Classical Heisenberg spins on the lattice of A15 chains, with J₁, J₂, J₃ and J₄′

The infinite lattice of A15 chains has sites (0,2,−1), (2,−1,0), (2,1,0), (0,2,1), (−1,0,2), (1,0,2), repeated with periods (4,0,0), (0,4,0) and (0,0,4), with metric R² = x² + y² + z². Each site has a classical unit vector S in three dimensions, and H = Σ J Sᵢ·Sⱼ, counting each pair once, with couplings labelled by symmetry class.

class | R² | example | pairs per site
1 | 4 | (2,−1,0) to (2,1,0) | 1
2 | 6 | (2,1,0) to (0,2,1) | 4
3 | 14 | (−2,1,0) to (1,0,2) | 8
4′ | 16 | (2,−3,0) to (2,1,0), a site at its midpoint | 1

Bound the ground-state energy per site, E₀, for (J₁, J₂, J₃, J₄′) = (20, 8, 1, −3), (−10, 7, −4, −2), (12, 1, 2, −2) and (−8, 1, 5, −6).

Upper bounds given as decimals are rounded up. Gaps come from the printed bounds.

The Luttinger–Tisza method relaxes |S| = 1 on every site to ⟨|S|²⟩ = 1 on average. The energy is then a quadratic form in Fourier modes, so E₀ ≥ min λ(k), where λ is the lowest eigenvalue of Λ = ½ Σ J e^(ik·r), summed over the separations r from one sublattice to another. Here k·r = ux + vy + wz, and the sublattices are those of (0,2,1), (1,0,2), (2,1,0), (0,2,−1), (2,−1,0) and (−1,0,2). The nonzero upper entries are
Λ₁₁ = Λ₄₄ = J₄′ cos 4w
Λ₁₂ = (1/2)J₂(e^(i(u+2v+w)) + e^(i(u−2v+w))) + (1/2)J₃(e^(i(u+2v−3w)) + e^(i(u−2v−3w)) + e^(i(−3u+2v+w)) + e^(i(−3u−2v+w)))
Λ₁₃ = (1/2)J₂(e^(i(2u−v−w)) + e^(i(−2u−v−w))) + (1/2)J₃(e^(i(2u+3v−w)) + e^(i(2u−v+3w)) + e^(i(−2u+3v−w)) + e^(i(−2u−v+3w)))
Λ₁₄ = J₁ cos 2w
Λ₁₅ = Λ₃₄ = (1/2)J₂(e^(i(2u+v−w)) + e^(i(−2u+v−w))) + (1/2)J₃(e^(i(2u+v+3w)) + e^(i(2u−3v−w)) + e^(i(−2u+v+3w)) + e^(i(−2u−3v−w)))
Λ₁₆ = Λ₂₄ = (1/2)J₂(e^(i(−u+2v+w)) + e^(i(−u−2v+w))) + (1/2)J₃(e^(i(3u+2v+w)) + e^(i(3u−2v+w)) + e^(i(−u+2v−3w)) + e^(i(−u−2v−3w)))
Λ₂₂ = Λ₆₆ = J₄′ cos 4u
Λ₂₃ = Λ₅₆ = (1/2)J₂(e^(i(u+v+2w)) + e^(i(u+v−2w))) + (1/2)J₃(e^(i(u−3v+2w)) + e^(i(u−3v−2w)) + e^(i(−3u+v+2w)) + e^(i(−3u+v−2w)))
Λ₂₅ = Λ₃₆ = (1/2)J₂(e^(i(u−v+2w)) + e^(i(u−v−2w))) + (1/2)J₃(e^(i(u+3v+2w)) + e^(i(u+3v−2w)) + e^(i(−3u−v+2w)) + e^(i(−3u−v−2w)))
Λ₂₆ = J₁ cos 2u
Λ₃₃ = Λ₅₅ = J₄′ cos 4v
Λ₃₅ = J₁ cos 2v
Λ₄₅ = (1/2)J₂(e^(i(2u+v+w)) + e^(i(−2u+v+w))) + (1/2)J₃(e^(i(2u+v−3w)) + e^(i(2u−3v+w)) + e^(i(−2u+v−3w)) + e^(i(−2u−3v+w)))
Λ₄₆ = (1/2)J₂(e^(i(−u+2v−w)) + e^(i(−u−2v−w))) + (1/2)J₃(e^(i(3u+2v−w)) + e^(i(3u−2v−w)) + e^(i(−u+2v+3w)) + e^(i(−u−2v+3w)))

Symmetric points of the zone, with some exact eigenvalues, are:
k₁ = (0°, 0°, 0°): J₁ − 2J₂ − 4J₃ + J₄′ (×2), J₄′ − J₁ (×3), J₁ + 4J₂ + 8J₃ + J₄′
k₂ = (45°, 0°, 0°): J₄′ − J₁ (×2), and four more
k₃ = (45°, 45°, 0°): 2J₂ − 4J₃ − J₄′, −J₄′ (×2), J₄′ − J₁, 4J₃ − 2J₂ − J₄′, J₁ + J₄′
k₄ = (45°, 45°, 45°): −J₄′ (×6)

For (20, 8, 1, −3), in terms of each class's mean C = ⟨Sᵢ·Sⱼ⟩, the energy per site is E = 20C₁ + 32C₂ + 8C₃ − 3C₄′ ≥ −63. A squared sum of the spins a, b, c, … of a cluster is never negative, and averaging it over the cluster's symmetry images constrains these means. Brackets give the classes of its pairs.
On the tetrahedron a (2,−1,0), b (2,1,0), c (1,0,2), d (3,0,2) [ab, cd in class 1; ac, ad, bc, bd in 2], ⟨|a + b + c + d|²⟩ = 4 + 4C₁ + 8C₂, so L₁ = 1 + C₁ + 2C₂ ≥ 0.
On the tetrahedron a (2,−1,0), b (2,1,0), c (−1,0,2), d (1,0,2) [ab, cd in 1; ad, bd in 2; ac, bc in 3], ⟨|a + b + c + d|²⟩ = 4 + 4C₁ + 4C₂ + 4C₃, so L₂ = 1 + C₁ + C₂ + C₃ ≥ 0. So E + 23 = 12L₁ + 8L₂ + 3(1 − C₄′) ≥ 0.
In floating point, λ = −23, −23, −23, 3 at the symmetric points. The least found is −23, at k₁, k₂ and k₃.
Collinear spins at azimuth k·r + φ on the site at r (one φ for each sublattice), with k = (0°, 0°, 0°), φ = (0°, 180°, 0°, 180°, 180°, 0°), all at polar angle 90° (as whenever none is given), have C = (−1, 0, 0, 1) and E = −23. So E₀ = −23. Relative to the size of the upper bound, the gaps were 174% (bonds) and 0 (squares). The lower bound used only ⟨|S|²⟩ = 1, so it holds for every mode. The uniform mode has eigenvalue 57, so at magnetization M, E ≥ −23 + 80M², and a field h ≥ 160, which adds −hM, saturates the spins.

For (−10, 7, −4, −2), E = −10C₁ + 28C₂ − 32C₃ − 2C₄′ ≥ −72.
On (−2,−1,0), (0,2,1), (1,0,2) [bc in 2; ab, ac in 3], L₃ = ⟨|b + c − a|²⟩ = 3 + 2C₂ − 4C₃ ≥ 0.
On a (2,−1,0), b (2,1,0), c (0,2,1), d (1,0,2), e (3,0,2) [ab, de in 1; ad, ae, bc, bd, be, cd in 2; ac, ce in 3], ⟨|b + 2c + d − a − e|²⟩ = 8 − 4C₁ + 8C₂ − 8C₃, so L₄ = 2 − C₁ + 2C₂ − 2C₃ ≥ 0.
On the tetrahedron a (−2,1,0), b (2,3,0), c (−1,0,2), d (1,4,2) [ac, bd in 2; ab, cd in a further class 5′, with R² = 20; ad, bc in a further class 6, with R² = 22], ⟨|b + d − a − c|²⟩ = 4 + 4C₂ − 4C₅′ − 4C₆, so 1 + C₂ − C₅′ − C₆ ≥ 0. On a (3,0,−2), b (0,2,−1), c (2,−1,0), d (2,3,0), e (4,2,1), f (1,0,2) [ac, bd, cf, de in 2; ab, ad, ae, bc, bf, ce, df, ef in 3; cd in 4′; af, be in 5′], ⟨|b + d + e − a − c − f|²⟩ = 6 + 8C₂ − 16C₃ − 2C₄′ + 4C₅′, so 3 + 4C₂ − 8C₃ − C₄′ + 2C₅′ ≥ 0. On a (2,−1,0), b (2,1,0), c (2,3,0), d (0,2,1), e (−1,0,2), f (1,0,2), g (3,0,2) [ab, bc, ef, fg in 1; af, ag, bd, bf, bg, cd, de, df in 2; ad, ae, be, cf, cg, dg in 3; ac, eg in 4′; ce in 6], ⟨|a + b − c − d − e + f + g|²⟩ = 7 + 8C₂ − 12C₃ − 4C₄′ + 2C₆ ≥ 0. Adding these three with weights 2, 1 and 1 cancels C₅′ and C₆ and leaves L₅ = 12 + 14C₂ − 20C₃ − 5C₄′ ≥ 0. So E + 28 = (1/2)L₃ + 10L₄ + (1/2)L₅ + (1/2)(1 + C₄′) ≥ 0.
Here λ = −16, −20.6525, −28, 2 at the symmetric points. The least found is −28, at k₃.
Coplanar spins with k = (0°, −45°, 45°), φ = (0°, 180°, 180°, 90°, −90°, 180°) have C = (1/3, −1/3, 1/3, −1/3) and E = −68/3. Coplanar spins with k = (45°, −45°, 0°), φ = (0°, 0°, 180°, 0°, 90°, −90°) and polar angles (180°, 98.2°, 98.2°, 180°, 98.2°, 98.2°) have C = (0.346895, −0.224685, 0.428419, −0.306209) and E ≤ −22.8571. Noncoplanar spins, optimized in the 24-site cell with periods (4,4,4), (4,−4,4), (−4,4,4) (directions not listed), have C = (0, −1/2, 1/2, −1) and E = −28. So E₀ = −28. The gaps were 157% (bonds) and 0 (squares).

For (12, 1, 2, −2), E = 12C₁ + 4C₂ + 16C₃ − 2C₄′ ≥ −34.
On (2,−1,0), (2,1,0), (2,3,0) [ab, bc in 1; ac in 4′], ⟨|a + 2b + c|²⟩ = 6 + 8C₁ + 2C₄′, so L₆ = 3 + 4C₁ + C₄′ ≥ 0.
On the tetrahedron a (2,−1,0), b (2,1,0), c (−1,0,2), d (3,0,2) [ab in 1; ad, bd in 2; ac, bc in 3; cd in 4′], ⟨|a + b + c − d|²⟩ = 4 + 2C₁ − 4C₂ + 4C₃ − 2C₄′, so L₇ = 2 + C₁ − 2C₂ + 2C₃ − C₄′ ≥ 0.
On a (0,2,−1), b (2,−1,0), c (2,1,0), d (0,2,1), e (−1,0,2), f (1,0,2) [ad, bc, ef in 1; ac, bf, cd, cf, de, df in 2; ab, ae, af, bd, be, ce in 3], ⟨|a + b + c + d + e + f|²⟩ = 6 + 6C₁ + 12C₂ + 12C₃, so L₈ = 1 + C₁ + 2C₂ + 2C₃ ≥ 0. So E + 14 = L₆ + 3L₇ + 5L₈ ≥ 0.
Here λ = −14, −14, −14, 2 at the symmetric points. The least found is −14, at k₁, k₂ and k₃.
Collinear spins with k = (0°, 0°, 0°), φ = (0°, 0°, 0°, 180°, 180°, 180°) have C = (−1, 0, 0, 1) and E = −14. So E₀ = −14. The gaps were 143% (bonds) and 0 (squares).

For (−8, 1, 5, −6), E = −8C₁ + 4C₂ + 40C₃ − 6C₄′ ≥ −58.
On (2,1,0), (0,2,1), (1,0,2) [all pairs in class 2], ⟨|a + b + c|²⟩ = 3 + 6C₂, so L₉ = 1 + 2C₂ ≥ 0.
On (0,2,−1), (−2,−1,0), (1,0,2) [all pairs in class 3], ⟨|a + b + c|²⟩ = 3 + 6C₃, so L₁₀ = 1 + 2C₃ ≥ 0. So E + 36 = 2L₉ + 20L₁₀ + 8(1 − C₁) + 6(1 − C₄′) ≥ 0.
Here λ = −36, −14.1980, −14, 6 at the symmetric points. The least found is −36, at k₁.
Coplanar spins with k = (0°, 0°, 0°), φ = (0°, −120°, 120°, 0°, 120°, −120°) have C = (1, −1/2, −1/2, 1) and E = −36. So E₀ = −36. The gaps were 61% (bonds) and 0 (squares).